From DG towards DQG, one inequality at a time: hydrogen selenide (H₂Se) with H1–Se–H2 at 135°, (8e, 6o)

The model geometry is C2v, with these bond lengths in Å: each Se–H 1.47. Angle: H1–Se–H2 91°. From there the angle H1–Se–H2 is set to 135°. H is the Coulomb Hamiltonian of 8 electrons in the 6 natural orbitals of a ¹A₁ CASSCF/cc-pVDZ solution, with 14 inner orbitals (7 a₁, 1 a₂, 3 b₁, 3 b₂) kept full. This finite model is defined by its integrals in double precision, and its lower bounds say nothing about the continuum.

Orbitals (C2v labels; main atomic weights):
1 (b₁): Se 4pπ
2 (a₁): on Se; Se 4s 82%, Se 4p 9%
3 (a₁): σ(Se–H); Se 4p 64%, H 1s 34%
4 (b₂): σ(Se–H); Se 4p 50%, H 1s 48%
5 (a₁): σ*(Se–H); H 1s 52%, Se 4p 25%
6 (b₂): σ*(Se–H); Se 4p 50%, H 1s 48%

The determinant Φ with occupations |222200⟩ lies at −2400.9232 hartree. E is H's lowest singlet eigenvalue, in millihartree (mEh) from there, and −E will be called the correlation energy. Starting from the DG lower bound, how much does each short violated inequality of type Q buy?

Energy bounds are rounded outwards (lower ones down, upper ones up). The gaps and percentages that follow come from the printed numbers.

⟨H⟩ is linear in the one- and two-electron density matrices (the moments), so its minimum under conditions that every state obeys is a lower bound, here certified in interval arithmetic. The minimizing moments are called the optimum. With annihilators a, occupations n = a†a and their total N, ⟨B†B⟩ ≥ 0 for any linear combination B of monomials aa (D), a†a† (Q) or a†a (G). The moments are spin-invariant, and obey the sum rules ⟨X(N − 8)⟩ = ⟨XS_z⟩ = 0 for X = 1 or a†a.

Full CI (37 ¹A₁ functions) gives a state Ψ with the leading weights |222200⟩ 0.964, |221111⟩ 0.013, |220220⟩ 0.0077, |222020⟩ 0.0072, |222002⟩ 0.0029, |220202⟩ 0.0014 and occupations 1.998, 1.997, 1.967, 1.966, 0.046, 0.025. Ψ proves E ≤ −40.457 and is numerically exact, so a lower bound's gap to that is its own slack. DG gives E ≥ −51.50, a gap of 27% of the correlation energy, and DQG gives E ≥ −41.908 (3.6%, in 0.04 s). Each step below finds a few monomials that expose a violation in the last optimum, imposes the condition on all their combinations (a small block of its matrix), and minimizes again. Progress is given as a share of the way from DG to DQG. Moments are uncertified, and those of the DG optimum include the occupations 1.984, 1.987, 1.957, 1.970, 0.060, 0.042.

Step 1. The optimum violates Q on orbitals 1 [Se 4pπ] and 3 [σ(Se–H)]. Take B₁ = a†₃↑a†₃↓ and B₂ = a†₁↑a†₁↓.
rounded mean of | Ψ | DG
B₁†B₁ = (1−n₃↑)(1−n₃↓) = 1 − n₃↑ − n₃↓ + n₃↑n₃↓ | 0.009 | 0.014
B₂†B₂ = (1−n₁↑)(1−n₁↓) = 1 − n₁↑ − n₁↓ + n₁↑n₁↓ | 0.001 | 0.007
B₁†B₂ = a₃↓a₃↑a†₁↑a†₁↓ = a†₁↑a†₁↓a₃↓a₃↑ | 0.003 | −0.018
In the last column the cross term's size exceeds the Cauchy–Schwarz limit √(0.014×0.007) = 0.010. For B = B₁ + B₂, ⟨B†B⟩ = 0.014 + 0.007 − 2×0.018 = −0.015, against 0.016 in Ψ. Then E ≥ −51.30, up by 0.20, and 2.1% of the way.

Step 2. The optimum violates Q on orbitals 1 [Se 4pπ], 3 [σ(Se–H)] and 5 [σ*(Se–H)]. Take B₁ = a†₅↑a†₅↓, B₂ = a†₃↑a†₃↓ and B₃ = a†₁↑a†₁↓.
rounded mean of | Ψ | after step 1
B₁†B₁ = (1−n₅↑)(1−n₅↓) = 1 − n₅↑ − n₅↓ + n₅↑n₅↓ | 0.970 | 0.968
B₂†B₂ = (1−n₃↑)(1−n₃↓) = 1 − n₃↑ − n₃↓ + n₃↑n₃↓ | 0.009 | 0.012
B₃†B₃ = (1−n₁↑)(1−n₁↓) = 1 − n₁↑ − n₁↓ + n₁↑n₁↓ | 0.001 | 0.005
B₁†B₂ = a₅↓a₅↑a†₃↑a†₃↓ = a†₃↑a†₃↓a₅↓a₅↑ | −0.087 | −0.098
B₁†B₃ = a₅↓a₅↑a†₁↑a†₁↓ = a†₁↑a†₁↓a₅↓a₅↑ | −0.028 | −0.073
B₂†B₃ = a₃↓a₃↑a†₁↑a†₁↓ = a†₁↑a†₁↓a₃↓a₃↑ | 0.003 | −0.008
For B = B₁ + 4B₂ + 4B₃, the last column gives ⟨B†B⟩ = 0.968 + 16×0.012 + 16×0.005 − 8×0.098 − 8×0.073 − 32×0.008 = −0.384, against 0.306 in Ψ. Then E ≥ −50.81, up by 0.49, and 7.2% of the way.

Step 3. The optimum violates Q on orbitals 1 [Se 4pπ] and 3 [σ(Se–H)]. For B = a†₁↑a†₃↑, B†B = (1−n₁↑)(1−n₃↑) = 1 − n₁↑ − n₃↑ + n₁↑n₃↑ has the rounded mean 0.000 in Ψ, but −0.005 in that optimum. Then E ≥ −50.37, up by 0.44, and 12% of the way.

Step 4. The optimum violates Q on orbitals 1 [Se 4pπ], 4 [σ(Se–H)] and 5 [σ*(Se–H)]. Take B₁ = a†₅↑a†₅↓, B₂ = a†₄↑a†₄↓ and B₃ = a†₁↑a†₁↓.
rounded mean of | Ψ | after step 3
B₁†B₁ = (1−n₅↑)(1−n₅↓) = 1 − n₅↑ − n₅↓ + n₅↑n₅↓ | 0.970 | 0.970
B₂†B₂ = (1−n₄↑)(1−n₄↓) = 1 − n₄↑ − n₄↓ + n₄↑n₄↓ | 0.010 | 0.009
B₃†B₃ = (1−n₁↑)(1−n₁↓) = 1 − n₁↑ − n₁↓ + n₁↑n₁↓ | 0.001 | 0.005
B₁†B₂ = a₅↓a₅↑a†₄↑a†₄↓ = a†₄↑a†₄↓a₅↓a₅↑ | −0.084 | −0.087
B₁†B₃ = a₅↓a₅↑a†₁↑a†₁↓ = a†₁↑a†₁↓a₅↓a₅↑ | −0.028 | −0.071
B₂†B₃ = a₄↓a₄↑a†₁↑a†₁↓ = a†₁↑a†₁↓a₄↓a₄↑ | 0.003 | −0.006
For B = B₁ + 4B₂ + 4B₃, the last column gives ⟨B†B⟩ = 0.970 + 16×0.009 + 16×0.005 − 8×0.087 − 8×0.071 − 32×0.006 = −0.262, against 0.346 in Ψ. Then E ≥ −50.13, up by 0.24, and 14% of the way.

Step 5. The optimum violates Q on orbitals 2 [on Se], 4 [σ(Se–H)] and 6 [σ*(Se–H)]. Take B₁ = a†₆↑a†₆↓, B₂ = a†₄↑a†₄↓ and B₃ = a†₂↑a†₂↓.
rounded mean of | Ψ | after step 4
B₁†B₁ = (1−n₆↑)(1−n₆↓) = 1 − n₆↑ − n₆↓ + n₆↑n₆↓ | 0.981 | 0.977
B₂†B₂ = (1−n₄↑)(1−n₄↓) = 1 − n₄↑ − n₄↓ + n₄↑n₄↓ | 0.010 | 0.010
B₃†B₃ = (1−n₂↑)(1−n₂↓) = 1 − n₂↑ − n₂↓ + n₂↑n₂↓ | 0.001 | 0.005
B₁†B₂ = a₆↓a₆↑a†₄↑a†₄↓ = a†₄↑a†₄↓a₆↓a₆↑ | −0.055 | −0.085
B₁†B₃ = a₆↓a₆↑a†₂↑a†₂↓ = a†₂↑a†₂↓a₆↓a₆↑ | −0.028 | −0.083
B₂†B₃ = a₄↓a₄↑a†₂↑a†₂↓ = a†₂↑a†₂↓a₄↓a₄↑ | 0.002 | −0.002
For B = B₁ + 4B₂ + 5B₃, the last column gives ⟨B†B⟩ = 0.977 + 16×0.010 + 25×0.005 − 8×0.085 − 10×0.083 − 40×0.002 = −0.328, against 0.526 in Ψ. Then E ≥ −49.01, up by 1.12, and 26% of the way.

Step 6. The optimum violates Q on orbitals 1 [Se 4pπ] and 2 [on Se]. For B = a†₁↑a†₂↑, B†B = (1−n₁↑)(1−n₂↑) = 1 − n₁↑ − n₂↑ + n₁↑n₂↑ has the rounded mean 0.000 in Ψ, but −0.004 in that optimum. Then E ≥ −48.25, up by 0.76, and 34% of the way.

Step 7. The optimum violates Q on orbitals 1 [Se 4pπ], 2 [on Se] and 6 [σ*(Se–H)]. Take B₁ = a†₆↑a†₆↓, B₂ = a†₂↑a†₂↓ and B₃ = a†₁↑a†₁↓.
rounded mean of | Ψ | after step 6
B₁†B₁ = (1−n₆↑)(1−n₆↓) = 1 − n₆↑ − n₆↓ + n₆↑n₆↓ | 0.981 | 0.979
B₂†B₂ = (1−n₂↑)(1−n₂↓) = 1 − n₂↑ − n₂↓ + n₂↑n₂↓ | 0.001 | 0.005
B₃†B₃ = (1−n₁↑)(1−n₁↓) = 1 − n₁↑ − n₁↓ + n₁↑n₁↓ | 0.001 | 0.003
B₁†B₂ = a₆↓a₆↑a†₂↑a†₂↓ = a†₂↑a†₂↓a₆↓a₆↑ | −0.028 | −0.061
B₁†B₃ = a₆↓a₆↑a†₁↑a†₁↓ = a†₁↑a†₁↓a₆↓a₆↑ | −0.008 | −0.050
B₂†B₃ = a₂↓a₂↑a†₁↑a†₁↓ = a†₁↑a†₁↓a₂↓a₂↑ | 0.000 | −0.004
For B = B₁ + 6B₂ + 6B₃, the last column gives ⟨B†B⟩ = 0.979 + 36×0.005 + 36×0.003 − 12×0.061 − 12×0.050 − 72×0.004 = −0.353, against 0.621 in Ψ. Then E ≥ −47.74, up by 0.51, and 39% of the way.

Step 8. The optimum violates Q on orbitals 1 [Se 4pπ], 2 [on Se] and 3 [σ(Se–H)]. Take B₁ = a†₁↑a†₃↑ and B₂ = a†₁↑a†₂↑.
rounded mean of | Ψ | after step 7
B₁†B₁ = (1−n₁↑)(1−n₃↑) = 1 − n₁↑ − n₃↑ + n₁↑n₃↑ | 0.0000 | 0.0000
B₂†B₂ = (1−n₁↑)(1−n₂↑) = 1 − n₁↑ − n₂↑ + n₁↑n₂↑ | 0.0000 | 0.0000
B₁†B₂ = −(1 − n₁↑)a†₂↑a₃↑ | 0.0000 | 0.0021
In the last column B₁ has a mean square of about zero, which by Cauchy–Schwarz leaves no room for such a cross term. For B = B₁ − B₂, ⟨B†B⟩ = 0.0000 + 0.0000 − 2×0.0021 = −0.0042, against 0.0000 in Ψ. Then E ≥ −47.35, up by 0.39, and 43% of the way.

Step 9. The optimum violates Q on orbitals 1 [Se 4pπ], 3, 4 [σ(Se–H)] and 5, 6 [σ*(Se–H)]. Take B₁ = a†₃↑a†₅↓, B₂ = a†₄↑a†₆↓ and B₃ = a†₁↑a†₁↓.
rounded mean of | Ψ | after step 8
B₁†B₁ = (1−n₃↑)(1−n₅↓) = 1 − n₃↑ − n₅↓ + n₃↑n₅↓ | 0.0042 | 0.0050
B₂†B₂ = (1−n₄↑)(1−n₆↓) = 1 − n₄↑ − n₆↓ + n₄↑n₆↓ | 0.0100 | 0.0047
B₃†B₃ = (1−n₁↑)(1−n₁↓) = 1 − n₁↑ − n₁↓ + n₁↑n₁↓ | 0.0009 | 0.0021
B₁†B₂ = a₅↓a₃↑a†₄↑a†₆↓ = a†₄↑a†₆↓a₅↓a₃↑ | −0.0060 | −0.0060
B₁†B₃ = a₅↓a₃↑a†₁↑a†₁↓ = a†₁↑a†₁↓a₅↓a₃↑ | 0.0001 | 0.0026
B₂†B₃ = a₆↓a₄↑a†₁↑a†₁↓ = a†₁↑a†₁↓a₆↓a₄↑ | −0.0001 | 0.0035
For B = B₁ + B₂ − B₃, the last column gives ⟨B†B⟩ = 0.0050 + 0.0047 + 0.0021 − 2×0.0060 − 2×0.0026 − 2×0.0035 = −0.0124, against 0.0031 in Ψ. Then E ≥ −47.17, up by 0.18, and 45% of the way.

Step 10. The optimum violates Q on orbitals 2 [on Se], 3 [σ(Se–H)] and 5 [σ*(Se–H)]. Take B₁ = a†₅↑a†₅↓, B₂ = a†₃↑a†₃↓ and B₃ = a†₂↑a†₂↓.
rounded mean of | Ψ | after step 9
B₁†B₁ = (1−n₅↑)(1−n₅↓) = 1 − n₅↑ − n₅↓ + n₅↑n₅↓ | 0.9701 | 0.9705
B₂†B₂ = (1−n₃↑)(1−n₃↓) = 1 − n₃↑ − n₃↓ + n₃↑n₃↓ | 0.0093 | 0.0109
B₃†B₃ = (1−n₂↑)(1−n₂↓) = 1 − n₂↑ − n₂↓ + n₂↑n₂↓ | 0.0009 | 0.0043
B₁†B₂ = a₅↓a₅↑a†₃↑a†₃↓ = a†₃↑a†₃↓a₅↓a₅↑ | −0.0868 | −0.0942
B₁†B₃ = a₅↓a₅↑a†₂↑a†₂↓ = a†₂↑a†₂↓a₅↓a₅↑ | −0.0035 | −0.0271
B₂†B₃ = a₃↓a₃↑a†₂↑a†₂↓ = a†₂↑a†₂↓a₃↓a₃↑ | 0.0014 | −0.0038
For B = B₁ + 6B₂ + 5B₃, the last column gives ⟨B†B⟩ = 0.9705 + 36×0.0109 + 25×0.0043 − 12×0.0942 − 10×0.0271 − 60×0.0038 = −0.1590, against 0.3348 in Ψ. Then E ≥ −47.12, up by 0.05, and 46% of the way.

Some later steps, taken in the same way:
step | type | the block's lowest eigenvalue | E ≥ | of the way | gap over −E
15 | Q | −0.00082 | −45.97 | 58% | 14%
20 | Q | −0.00097 | −45.21 | 66% | 12%
30 | Q | −0.00039 | −44.80 | 70% | 11%
40 | Q | −0.00022 | −44.71 | 71% | 11%

At step 10, withdrawing the block of step 1, 2, 3, 4, 5, 6, 7, 8, 9 or 10 would cost under 0.01, 0.29, under 0.01, 0.23, 0.73, under 0.01, 0.63, 0.47, 0.19 or 0.05 mEh. After step 40, the whole matrix still has an eigenvalue of −0.013 in Q.